Random springs in a harmonic kagome bilayer: the zero-point energy

Atoms of mass 1 on the infinite kagome bilayer (one layer directly above the other) have one displacement x each. A site has 4 in-plane bonds and 1 interlayer bond. A bond costs ½K(x_i − x_j)², with K = 1 (in-plane) and 2 (interlayer). Independently, with probability 1/3, each in-plane bond has its stiffness multiplied by 9.
Bound the quantum ground-state energy per atom, e, with ħ = 1.

Bounds and ranges, including those in percent, are rounded outwards (lower ends down, upper ends up). Gaps and other percentages come from the printed bounds.

Let ξ = 1 or 9 be the factor on an in-plane bond's stiffness, so that ξ_k = ⟨ξᵏ⟩ = 11/3, 83/3, 731/3, 6563/3. With D the force-constant matrix in mass-weighted coordinates, e = ½ tr √D per atom. This is 1.17771 to 1.17774 if every ξ = 1, and 2.95780 to 2.95785 if every ξ = 9. It is jointly concave in the ξ's and, as a trace norm, jointly convex in their square roots. By Jensen's inequality, the uniform crystal with ξ = 11/3 gives e ≤ 1.968, and that with ξ = 25/9 = ⟨√ξ⟩² gives e ≥ 1.746. Raising one ξ lowers D^(−1/2), and with it the slope of e in any other, so e is also concave in the probability. Two pure domains thus give e ≥ 2/3 × 1.17771 + 1/3 × 2.95780 ≥ 1.771.

At most μ₀ = 1 mode per atom can have ω > 0. The moments μ_k = tr Dᵏ per atom are sums over closed walks on the springs. Staying on one has the weight K(1/m_i + 1/m_j), and stepping to another at the same atom ±K/m. Using one in-plane bond j times brings a factor ξ_j:
μ₁ = 2 + 4ξ₁ = 50/3
μ₂ = 8 + 16ξ₁ + 8ξ₂ + 12ξ₁² = 1348/3
μ₃ = 32 + 96ξ₁ + 48ξ₂ + 72ξ₁² + 16ξ₃ + 72ξ₁ξ₂ + 20ξ₁³ = 401452/27
μ₄ = 128 + 512ξ₁ + 320ξ₂ + 640ξ₁² + 128ξ₃ + 576ξ₁ξ₂ + 160ξ₁³ + 32ξ₄ + 192ξ₁ξ₃ + 108ξ₂² + 280ξ₁²ξ₂ − 8ξ₁⁴ = 44055100/81

Now 2e sums ω over the modes, and μ_k sums ω²ᵏ. By Hölder's inequality, e ≤ ½√(μ₀μ₁) ≤ 2.0413 and e ≥ ½√(μ₁³/μ₂) ≥ 1.6049. Polynomials that are nonnegative for ω ≥ 0 and have no odd power beyond ω, summed over the modes, do better:
(ω − 3)²(ω − 6)²(ω² + 18ω + 99) = ω⁶ − 108ω⁴ + 6075ω² − 26244ω + 32076 ≥ 0, so 52488e ≤ 32076μ₀ + 6075μ₁ − 108μ₂ + μ₃, or e ≤ 1.8989.
ω(ω − 4)²(ω − 6)²(31ω³ + 620ω² + 4444ω + 12000) = 31ω⁸ − 3368ω⁶ + 137968ω⁴ − 3200256ω² + 6912000ω ≥ 0, so 13824000e ≥ 3200256μ₁ − 137968μ₂ + 3368μ₃ − 31μ₄, or e ≥ 1.7766.

Such polynomials with n double roots need the moments up to μ_2n, and the best roots are Gauss nodes. The moments are exact, from an expansion in the fluctuations of ξ with the listed number of terms.
n | μ_2n/μ_(2n−1) | terms | e ≥ | e ≤ | gap/upper bound | seconds from n − 1 to n
2 | 36.6 | 116 | 1.783 | 1.898 | 6.1% | 0.001
3 | 40.6 | 870 | 1.837 | 1.880 | 2.3% | 0.003
4 | 43.1 | 6217 | 1.8536 | 1.8743 | 1.1% | 0.01
5 | 44.8 | 43235 | 1.8602 | 1.8720 | 0.63% | 0.1
6 | 46.1 | 296868 | 1.8635 | 1.8709 | 0.40% | 0.9
7 | 47.1 | 2015368 | 1.8653 | 1.8703 | 0.27% | 10
In all, 1.8653 ≤ e ≤ 1.8703.

The random mixture lies 5.3% to 5.7% above two pure domains. At other probabilities, with n = 6:
probability | μ₁ | μ₂ | e ≥ | e ≤ | excess over domains
0.1 | 9.2 | 147.68 | 1.3889 | 1.3978 | 2.4% to 3.2%
0.25 | 14 | 332 | 1.6996 | 1.7078 | 4.7% to 5.3%
0.5 | 22 | 716 | 2.1718 | 2.1775 | 5.0% to 5.4%
0.75 | 30 | 1196 | 2.5880 | 2.5916 | 2.9% to 3.2%
0.9 | 34.8 | 1530.08 | 2.81400 | 2.81672 | 1.22% to 1.33%